Using the spin of an open shell in a 2-RDM bound: 9 electrons in 7 orbitals of CH₃S···CH₃···H with C1 2.22 Å from S and 1.48 Å from H10

The reacting complex CH₃S···CH₃···H, with C1 2.22 Å from S and 1.48 Å from H10, in a straight line. Its heavy atoms lie in the xy plane. Bond lengths in Å: C1–H3 1.08. We keep 9 electrons in 7 localized ROHF/cc-pVDZ orbitals of the doublet, and freeze the other 26. Filled in the mean field: 1 = s(S), 2 = σ(C1–H3), 3 = σ(C1–H10), 4 = pz(S). Half filled: 5 = p(S) + s(H10). Empty: 6 = σ*(C1–H10), 7 = σ*(C1–H3).

H = Σ h_pq E_pq + ½ Σ (pq|rs)(E_pq E_rs − δ_qr E_ps), where E_pq = a_p†a_q + b_p†b_q, and a and b annihilate up and down electrons. Our bounds are for this finite model, defined by these rounded integrals, with h_pq = h_qp, (pq|rs) = (qp|rs) = (rs|pq) and all others zero. Repulsion integrals under 12 were replaced by their mean field. All energies are in millihartree.
h11 = −3354, h22 = −3280, h33 = −2729, h44 = −2861, h55 = −2772, h66 = −2393, h77 = −2319, h12 = −30, h13 = 92, h14 = −25, h15 = −154, h16 = −104, h23 = −9, h24 = −24, h25 = −33, h26 = −26, h27 = −153, h35 = 283, h36 = −298, h37 = −15, h56 = −189, h57 = −2, h67 = 23
(11|11) = 555, (11|22) = 220, (11|33) = 203, (11|44) = 465, (11|55) = 412, (11|66) = 218, (11|77) = 210, (22|22) = 693, (22|33) = 379, (22|44) = 222, (22|55) = 259, (22|66) = 425, (22|77) = 633, (33|33) = 478, (33|44) = 195, (33|55) = 260, (33|66) = 480, (33|77) = 369, (44|44) = 469, (44|55) = 372, (44|66) = 208, (44|77) = 211, (55|55) = 385, (55|66) = 271, (55|77) = 246, (66|66) = 530, (66|77) = 419, (77|77) = 634
(14|14) = 94, (15|15) = 78, (23|23) = 23, (25|25) = 12, (26|26) = 24, (27|27) = 149, (35|35) = 62, (36|36) = 130, (37|37) = 12, (45|45) = 22, (56|56) = 48, (67|67) = 21
(11|15) = −13, (11|16) = 29, (11|23) = −22, (11|25) = 24, (11|27) = 14, (11|35) = −88, (11|36) = 16, (11|56) = 79, (11|57) = −13, (11|67) = −13, (22|13) = −15, (22|14) = 12, (22|15) = 43, (22|23) = 17, (22|25) = −56, (22|36) = 113, (22|57) = 12, (33|15) = 39, (33|23) = 26, (33|26) = 13, (33|27) = 59, (33|35) = 74, (33|37) = 15, (33|56) = −61, (33|67) = 14, (44|16) = 25, (44|23) = −20, (44|25) = 20, (44|35) = −76, (44|36) = 17, (44|56) = 68, (55|16) = 15, (55|23) = −15, (55|25) = 18, (55|27) = 19, (55|35) = −54, (55|56) = 47, (66|15) = 41, (66|23) = 19, (66|25) = −16, (66|27) = 92, (66|35) = 63, (66|36) = 48, (66|37) = 12, (66|56) = −54, (77|13) = −13, (77|15) = 39, (77|23) = 16, (77|25) = −51, (77|36) = 112, (77|57) = 17
(13|15) = −24, (13|36) = −12, (15|16) = 20, (16|35) = −12, (23|26) = 21, (23|35) = 17, (23|37) = 12, (23|56) = −12, (23|67) = 18, (26|37) = 14, (26|67) = 20, (27|36) = 48, (27|57) = −20, (35|36) = −37, (35|56) = −52, (36|56) = 36, (37|67) = 15

How cheaply can we narrow the window on the energy E of the lowest doublet, and how much comes from its spin alone? The variational 2-RDM (two-electron reduced density matrix) lower bound, or bootstrap, is a semidefinite program. Its unknowns are the one- and two-body moments (expectation values), and it minimizes ⟨H⟩ under conditions that the true state meets. The moments that it finds, the minimizer, need not be those of any state. They can be taken real, and averaged over spin rotations. For an open shell, averaging over rotations makes the program smaller but the bound weaker. We start with the sum rules ⟨N⟩ = 9, ⟨E_pq N⟩ = 9⟨E_pq⟩ and ⟨S²⟩ = ¾, and with ⟨O†O⟩ ≥ 0 for every O that removes two electrons (the P condition), adds two (Q) or moves one (G). Our plan from the start is to take the state with Sz = S in place of the average over rotations. In the first step we compare that with some cheap conditions, and then we set a target for the gap. At each later step we try further conditions, going on to larger ones, up to a limit, if none gains much. We shortlist them by their results, and from that list keep the cheapest that meets the target, or else the cheapest that gains at least two thirds as much as the best.

For orbital 1, say, α1 = a1†a1, β1 = b1†b1, α1′ = 1 − α1, n1 = E11, m1 = 2 − n1, S1 is its spin, and s1 and d1 project on single and double occupation. A configuration lists the number of electrons in each orbital. The upper bound comes from a trial state, here the lowest doublet eigenvector, at −16139.354. Its main configurations, with their weights rounded down, are 2222100 94.0%, 2212110 2.4%, 2202120 1.6%, 2022102 0.65%, 2212200 0.25%, 2112111 0.23%. Numbers are computed in floating point unless they are called proved. Proved bounds are rounded outwards. Unproved energies and gains can be off by 1 in their last digit, as we round them so that they add up. Working uses the printed numbers, an expectation value given without working uses the unrounded moments, and a 0 may be a small number rounded.

Step 1. P, Q and G give −16145.011, which leaves a gap of 5.657. We show a few of the moments, rounded, in units of 10⁻⁴. We mostly pick ones that differ a lot from the trial state's, or that a test below depends on.
moment | meaning | trial state | minimizer
d6 | σ*(C1–H10) doubly occupied | 185 | 272
n6n7 | electrons in σ*(C1–H10) times electrons in σ*(C1–H3) | 36 | 164
S2·S5 | spin correlation of σ(C1–H3) and orbital 5 | −4 | 37
S3·S7 | spin correlation of σ(C1–H10) and σ*(C1–H3) | 5 | 25
S5·S7 | spin correlation of orbital 5 and σ*(C1–H3) | 0 | 44
E63² | a pair from σ(C1–H10) to σ*(C1–H10) | −2508 | −2713
E72E63 | electrons from σ(C1–H3) to σ*(C1–H3) and from σ(C1–H10) to σ*(C1–H10) | −779 | −1098
Against the trial state, the minimizer changes the terms of H that move no electrons by +8.34. Among the others, it saves most on moving two electrons from σ(C1–H3) and σ(C1–H10) to σ*(C1–H10) and σ*(C1–H3) (−3.72), then a pair from σ(C1–H10) to σ*(C1–H10) (−2.66), then an electron from σ(C1–H10) to σ*(C1–H10) (−1.94).

In this step we search separately for inequalities that involve the total spin, and reserve up to two numbered tests for them, even if other kinds of test promise more. To find the other numbered tests, we scan thousands of simple inequalities and equations at the minimizer, and pick a few that it breaks, favouring short ones with a large estimated gain.

(1) While σ*(C1–H3) holds one electron, the other orbitals have spin 0 or 1, to make ½ in all. Then S7·S = ½(S² + S7² − (S − S7)²) is ¾ or −¼. So S7·S ≤ ¾ s7.
⟨S7·S⟩ = ⟨¾ s7 + S1·S7 + S2·S7 + S3·S7 + S4·S7 + S5·S7 + S6·S7⟩ = ¾(27) + 1 + (−16) + 25 + 2 + 44 + (−19) ≈ 57
⟨¾ s7 − S7·S⟩ = ¾(27) − 57 ≈ −37, which is impossible. The trial state gives 19.

(2) Let T = S2 + S7, the spin of σ(C1–H3) and σ*(C1–H3), and R = S − T. They must couple to spin ½, so T·S = ½(S² + T² − R²) is 0 if T² = 0, and otherwise has these ranges: T² = ¾, −¼ to ¾; T² = 2, −½ to 1. So T² − T·S ≥ 0.
⟨T·R⟩ = ⟨S1·S2 + S2·S3 + S2·S4 + S2·S5 + S2·S6 + S1·S7 + S3·S7 + S4·S7 + S5·S7 + S6·S7⟩ = −1 + (−25) + 2 + 37 + 21 + 1 + 25 + 2 + 44 + (−19) = 87
With T·S = T² + T·R, ⟨T² − T·S⟩ = ⟨−T·R⟩ = −87, which is impossible. The trial state gives 21.8. Mixing in 87/108.8 ≈ 80% of the trial state would repair it, so alone it can close at most that much of the gap.

(3) X = β2′ + β5 + α7 − α2′ − β7 takes integer values, so X(X − 1) ≥ 0.
⟨½X(X − 1)⟩ = ⟨α2′ + β7 − α2′β2′ − α2′β5 + β2′β5 − α2′α7 + β2′α7 + α2′β7 − β2′β7 + β5α7 − β5β7 − α7β7⟩ = 110 + 109 − 95 − 69 + 44 − 106 + 95 + 95 − 106 + 40 − 69 − 96 = −48, which is impossible. The trial state gives 18.2.

Erdahl's T1 condition is ⟨O†O + OO†⟩ ≥ 0 for any sum O of products of three annihilators. The three-body terms cancel. T2 is like T1, but for products of a creator followed by two annihilators. Braces limit O to some orbitals. Three sets in braces give the orbitals for each of O's three factors. We can ask that a few orbitals have a positive reduced density matrix, with only the electron numbers and spins that the other orbitals can complete. Its higher moments are new unknowns, shared with any other condition on those orbitals.
A condition's cost is its number of Lagrange multipliers: one for an equation or inequality, and r(r + 1)/2 for each spin block with r rows, which makes 3724 for P, Q and G. Its least eigenvalue is that of its matrix at the current minimizer, in the moments' units, with a row for each distinct product of operators. Its gain is the rise in the bound when we add it and solve again. A density matrix has a row for each allowed state. Higher moments are chosen to make the least eigenvalue as large as possible, even where kept conditions share them.
Instead of averaging over rotations, we can take the member |ψ⟩ of the multiplet with Sz = S. Its up and down moments are then separate unknowns, the sum rules say that N↑ − 5, N↓ − 4 and S₊ = Σ a_p†b_p annihilate it, and each block has one change in Sz instead of one spin.
To search for good orbitals for a type of condition, we estimate the gains of many choices, solve with up to three of the most promising, and list the best. Other candidates may just take the orbitals of a numbered test. In all we solve with 13 conditions, and list 9.
condition | cost | least eigenvalue | gain
(2) alone | 1 | – | 0.376
(1) for every choice of orbitals | 7 | – | 0.192
(2) for every choice of orbitals | 21 | – | 0.385
density matrix of {3,5,6} | 104 | −6.5 | 1.606
density matrix of {2,5,7} | 104 | −5.5 | 0.585
density matrices of {2,5,7}, {3,5,6}, {3,5,7} and {5,6,7} | 416 | −6.5 | 2.031
T2 on {3,5,6} | 423 | −93 | 1.399
T1 on {3,6}{2,3,5}{2,3,6,7} | 423 | −52 | 2.889
P, Q and G for Sz = S | 10675 | – | 3.514
Taking Sz = S gains most in this table, but we put a low cap on the others' cost. Adding all of T1 instead would gain 4.557 at a cost of 6958. As planned, we take Sz = S from now on, and the gap falls to 2.143. We set a target of 0.4.

Step 2.
moment | meaning | trial state | minimizer
d7 | σ*(C1–H3) doubly occupied | 72 | 86
n6n7 | electrons in σ*(C1–H10) times electrons in σ*(C1–H3) | 36 | 107
α4 − β4 | spin density of pz(S) | 0 | 18
α5 − β5 | spin density of orbital 5 | 9586 | 9548
E72² | a pair from σ(C1–H3) to σ*(C1–H3) | −1660 | −1751

The negative eigenvalues of the whole T1 matrix, over spin orbitals, add up to −399 in those units, with most weight on products of the orbitals 267 (15%), 237 (11%), 236 (8%) and 367 (8%). Those of T2 add up to −2151, led by 3†27 (4%), 2†27 (4%), 6†27 (4%) and 7†27 (4%).

(4) In a doublet, the spins of σ(C1–H10) and σ*(C1–H10) are correlated equally along every axis, since 3 S3z S6z − S3·S6 has spin 2, which can't couple ½ to ½.
⟨3 S3z S6z − S3·S6⟩ = ⟨−½ α3′α6 + ½ β3′α6 + ½ α3′β6 + a3†b6†b3a6 − ½ β3′β6⟩ = −½(234) + ½(387) + ½(180) + (−36) − ½(268) = −3.5, which is impossible.

(5) The spin of σ(C1–H10) can couple to σ*(C1–H3) only while that holds one electron, and S3·S7 is −¾ in a singlet and ¼ in a triplet. So S3·S7 ≤ ¼ s7.
⟨¼ s7 − S3·S7⟩ = ¼(20) − 11 = −6, which is impossible. The trial state gives 1.3. So alone it can close at most 6/7.3 ≈ 82% of the gap.

T2′ extends T2 by letting each of its two squares add its own single annihilators, on any of the same orbitals, to O. Spin-resolved P, Q and G count only the part of O|ψ⟩ whose spin equals its Sz = M ≥ 0. With O′ = [S₊, O] and O″ = [S₊, O′], its squared norm is ⟨O†O⟩ − ⟨O′†O′⟩/(2M + 2) + ⟨O″†O″⟩/(2(2M + 2)(2M + 3)). The quadrupole sum rules say that all two-body operators of spin 2 have zero expectation in a doublet.
We solve with 16 conditions, and list 11.
condition | cost | least eigenvalue | gain
(5) alone | 1 | – | 0.023
density matrix of {3,7} | 26 | – | 0.029
T2′ on {3,7} | 216 | −9.3 | 0.014
density matrix of {2,6,7} | 218 | – | 0.532
T2 on {3,6}†{7}{2,5,7} | 230 | −12 | 0.260
quadrupole sum rules | 231 | – | 0.147
T2′ on {3,6}†{7}{2,7} | 278 | −11 | 0.212
T1 on {2,7}{2,3,6}{3,6,7} | 526 | −19 | 0.999
spin-resolved P | 1456 | −7.3 | 0.022
spin-resolved Q | 1456 | −7.6 | 0.035
spin-resolved G | 6076 | −22 | 0.467
We keep T1 on {2,7}{2,3,6}{3,6,7}, and the gap falls to 1.144.

Step 3. The unit is now 10⁻⁵.
moment | meaning | trial state | minimizer
m4 | holes in pz(S) | 1 | 233
n6n7 | electrons in σ*(C1–H10) times electrons in σ*(C1–H3) | 358 | 927
α4 − β4 | spin density of pz(S) | 0 | 232
α5 − β5 | spin density of orbital 5 | 95858 | 95549
E72E63 | electrons from σ(C1–H3) to σ*(C1–H3) and from σ(C1–H10) to σ*(C1–H10) | −7792 | −8583

The negative eigenvalues of T1 add up to −3054, led by 267 (8%), 356 (8%), 237 (8%) and 257 (7%). Those of T2 add up to −16269, led by 2†27 (3%), 3†27 (3%), 6†27 (3%) and 7†27 (3%).

(6) In a doublet, the spins of σ(C1–H3) and σ*(C1–H3) are correlated equally along every axis, since S2·S7 − 3 S2z S7z has spin 2, which can't couple ½ to ½.
⟨S2·S7 − 3 S2z S7z⟩ = ⟨½ α2′α7 − ½ β2′α7 − ½ α2′β7 − a2†b7†b2a7 + ½ β2′β7⟩ = ½(850) − ½(819) − ½(767) − 87 + ½(872) = −19, which is impossible.

We solve with 15 conditions, and list 10.
condition | cost | least eigenvalue | gain
T2 on {1,2} | 116 | 20 | 0.000
T2′ on {1,2} | 216 | 14 | 0.000
density matrix of {2,6,7} | 218 | – | 0.091
quadrupole sum rules | 231 | – | 0.123
T2 on {2,3,5,6}†{2}{2,7} | 292 | −35 | 0.009
T2′ on {2,3,5}†{2}{2,6,7} | 1034 | −46 | 0.039
T1 on {6,7}{2,6,7}{2,3,5,6} | 1048 | −108 | 0.297
spin-resolved Q | 1456 | −86 | 0.041
spin-resolved P | 1456 | −106 | 0.018
spin-resolved G | 6076 | −253 | 0.235
We keep T1 on {6,7}{2,6,7}{2,3,5,6}, and the gap falls to 0.847.

Step 4. The unit is now 10⁻⁴.
moment | meaning | trial state | minimizer
m4 | holes in pz(S) | 0 | 18
n6n7 | electrons in σ*(C1–H10) times electrons in σ*(C1–H3) | 36 | 90
α4 − β4 | spin density of pz(S) | 0 | 18
α5 − β5 | spin density of orbital 5 | 9586 | 9562
E72E63 | electrons from σ(C1–H3) to σ*(C1–H3) and from σ(C1–H10) to σ*(C1–H10) | −779 | −842
Against the trial state, the minimizer changes the terms of H that move no electrons by +2.02. Among the others, it saves most on moving two electrons from σ(C1–H3) and σ(C1–H10) to σ*(C1–H10) and σ*(C1–H3) (−0.70), then an electron from σ(C1–H10) to orbital 5 (−0.25), then an electron from σ(C1–H10) to σ*(C1–H10) (−0.23).

The negative eigenvalues of T1 add up to −203, led by 356 (10%), 236 (10%), 237 (7%) and 267 (6%). Those of T2 add up to −1163, led by 6†36 (4%), 2†27 (3%), 6†56 (3%) and 3†36 (3%).

(7) In a doublet, the spins of pz(S) and orbital 5 are correlated equally along every axis, since 3 S4z S5z − S4·S5 has spin 2, which can't couple ½ to ½.
⟨3 S4z S5z − S4·S5⟩ = ⟨−½ α4′α5 + ½ β4′α5 + ½ α4′β5 + a4†b5†b4a5 − ½ β4′β5⟩ = −½(0) + ½(12) + ½(0) + 0 − ½(16) = −2, which is impossible.

We solve with 20 conditions, and list 12.
condition | cost | least eigenvalue | gain
T2 on {1,2} | 116 | 2.4 | 0.000
T2′ on {1,2} | 216 | 1.4 | 0.000
density matrix of {2,3,7} | 218 | – | 0.068
T1 on {6}{2,3,5}{2,3,6} | 222 | −8.2 | 0.093
quadrupole sum rules | 231 | – | 0.108
T2 on {2,7}†{3,5,6}{3,5,6} | 642 | −6.1 | 0.037
spin-resolved P | 1456 | −6.4 | 0.014
spin-resolved Q | 1456 | −4.3 | 0.034
T2′ on {3,5,6} | 1896 | −2.4 | 0.022
T2 on {2,3,5,6}†{2,6,7}{2,6,7} | 2508 | −5.4 | 0.066
T1 on {2,3,5,6,7} | 2660 | −16 | 0.455
spin-resolved G | 6076 | −23 | 0.158
We keep T1 on {2,3,5,6,7}, and the gap falls to 0.392.

That meets the target. All three spin-resolved conditions and the quadrupole sum rules, in place of our additions, would leave 1.511. Leaving out each addition in turn would lose 0.000, 0.000 and 0.455. So T1 on {6,7}{2,6,7}{2,3,5,6}, the costliest that the target can spare, could now be dropped, which would save 1048 and leave a gap of 0.392. For comparison, P, Q and G for Sz = S would leave 0.246 with all of T1 at a cost of 23016, or 0.018 with all of T2′ at a cost of 276276.

For the conditions that we kept, the Lagrange multipliers write H as a constant plus terms with nonnegative expectation values (a sum-of-squares certificate, too long to print). Rounding them and the trial state, checking in exact arithmetic and rounding the result outwards proves −16139.746 ≤ E ≤ −16139.354.
Evaluating the certificate in the trial state shows where the remaining gap is, rounded so as to add up: 0.003 in P, 0.068 in Q, 0.205 in G and 0.116 in T1 on {2,3,5,6,7}. The other conditions have under 0.001 each.